The lowest band of a two-dimensional electron in a reversing magnetic field

H = −∂²/∂x² + (−i∂/∂y − A(x))² acts in the continuum plane. The field B = A′ is −1 for x < 0, 0 for 0 < x < 1.5, 2 for 1.5 < x < 3.5 and 1 for x > 3.5, and A(0) = 0. Enclose E, the bottom of the spectrum.

Bounds are rounded outwards (lower ones down, upper ones up), and the least values of G and the parabolas' minima are rounded down. Gaps come from the printed numbers.

Here A = −x, 0, 2x − 3 and x + 0.5 in turn. For ψ = e^(iky)f(x), the potential for f is (A − k)², with lowest level E(k). The commutator of the two velocities gives H ≥ B ≥ −1. Dropping the field altogether gives 0.

From above, take f = 6 + x − x² on −2 < x < 3, and 0 elsewhere.
x | ∫f² | ∫f′² | ∫Af² | ∫A²f²
−2 to 0 | 496/15 | 62/3 | 292/15 | 1808/105
0 to 1.5 | 4329/80 | 3/2 | 0 | 0
1.5 to 3 | 1359/80 | 39/2 | 4563/320 | 10287/560
The best k is ⟨A⟩ ≈ 0.3238, with energy 0.4000 + 0.3417 − 0.1048, so E ≤ 0.637.

At k = 0.3, for any continuous F, expanding ∫(f′ + Ff)² ≥ 0 bounds E(k) by the least of G = F′ − F² + (A − 0.3)².
x | F | G | least
below −1 | −0.02 + 0.9x | 0.9896 + 0.636x + 0.19x² | 0.457
−1 to −0.5 | −0.16 + 0.76x | 0.8244 + 0.8432x + 0.4224x² | 0.403
−0.5 to 0 | −0.2 + 0.68x | 0.73 + 0.872x + 0.5376x² | 0.428
0 to 0.5 | −0.2 + 0.36x | 0.41 + 0.144x − 0.1296x² | 0.410
0.5 to 1 | −0.2 + 0.36x | 0.41 + 0.144x − 0.1296x² | 0.424
1 to 1.5 | −0.32 + 0.48x | 0.4676 + 0.3072x − 0.2304x² | 0.410
1.5 to 2 | −0.68 + 0.72x | 11.1476 − 12.2208x + 3.4816x² | 0.423
2 to 2.5 | −0.28 + 0.52x | 11.3316 − 12.9088x + 3.7296x² | 0.432
2.5 to 3 | 4.62 − 1.44x | −11.8944 + 0.1056x + 1.9264x² | 0.409
3 to 3.5 | 18.3 − 6x | −330 + 206.4x − 32x² | 0.400
above 3.5 | −6.2 + x | −37.4 + 12.8x | 7.400
So E(0.3) ≥ 0.400, against an uncertified estimate of 0.535.

Outside −2.5 ≤ k ≤ 6.5, |A − k| ≥ 2.5 for 0 ≤ x ≤ 3.5. Any zero of A − k then has 2.5 magnetic lengths of uniform field on each side. Cut out with Neumann ends, that oscillator starts above 0.98|B|, and the potential is higher everywhere else, so E(k) ≥ 0.98. In between, E(k) − k² is a minimum of functions linear in k, so it's concave and lies above its chords. Fine step potentials bound E(k) at each node:
k | E(k) ≥ | parabola below E back to the last node (rounded) | its minimum
−2.5 | 7.398 | – | –
0 | 0.588 | k² − 0.2240k + 0.5880 | 0.588 at 0
0.3 | 0.535 | k² − 0.4767k + 0.5880 | 0.531 at 0.24
0.4 | 0.547 | k² − 0.5800k + 0.6190 | 0.535 at 0.3
0.9 | 0.760 | k² − 0.8740k + 0.7366 | 0.545 at 0.44
2 | 0.996 | k² − 2.6855k + 2.3669 | 0.563 at 1.34
3 | 0.999 | k² − 4.9970k + 6.9900 | 0.747 at 2.50
4 | 0.999 | k² − 7.0000k + 12.9990 | 0.749 at 3.50
5.2 | 0.999 | k² − 9.2000k + 21.7990 | 0.639 at 4.60
6.5 | 0.999 | k² − 11.7000k + 34.7990 | 0.576 at 5.85
The weakest stretch, 0 to 0.3, gives E ≥ 0.531.

Finite elements at k = 0.265 give E ≤ 0.534607. Adding nodes where the bound is weakest, with each E(k) bounded to five places:
nodes | weakest k | lower | gap/max abs(B) | seconds
2 | 2.36 | −17 | 8.8 | 0.9
4 | 0.46 | −1.4 | 0.97 | 2
7 | 3.00 | −0.01 | 0.27 | 3
11 | 0.27 | 0.53433 | 1.4e-4 | 4
12 | 0.26 | 0.534531 | 3.8e-5 | 4
With 12 nodes, the parabolas stay above the unrounded upper bound outside [0.24, 0.3], so any minimizing k lies there.

At k = 0.265, ⟨x⟩ ≈ 0.41, ⟨(A − k)²⟩ ≈ 0.193 and E″ ≈ 1.5, and the regions hold 0.3261, 0.5627, 0.1111 and 6.5e-6 of the state (uncertified). The band dips at least 0.465 below the bulk Landau level 1.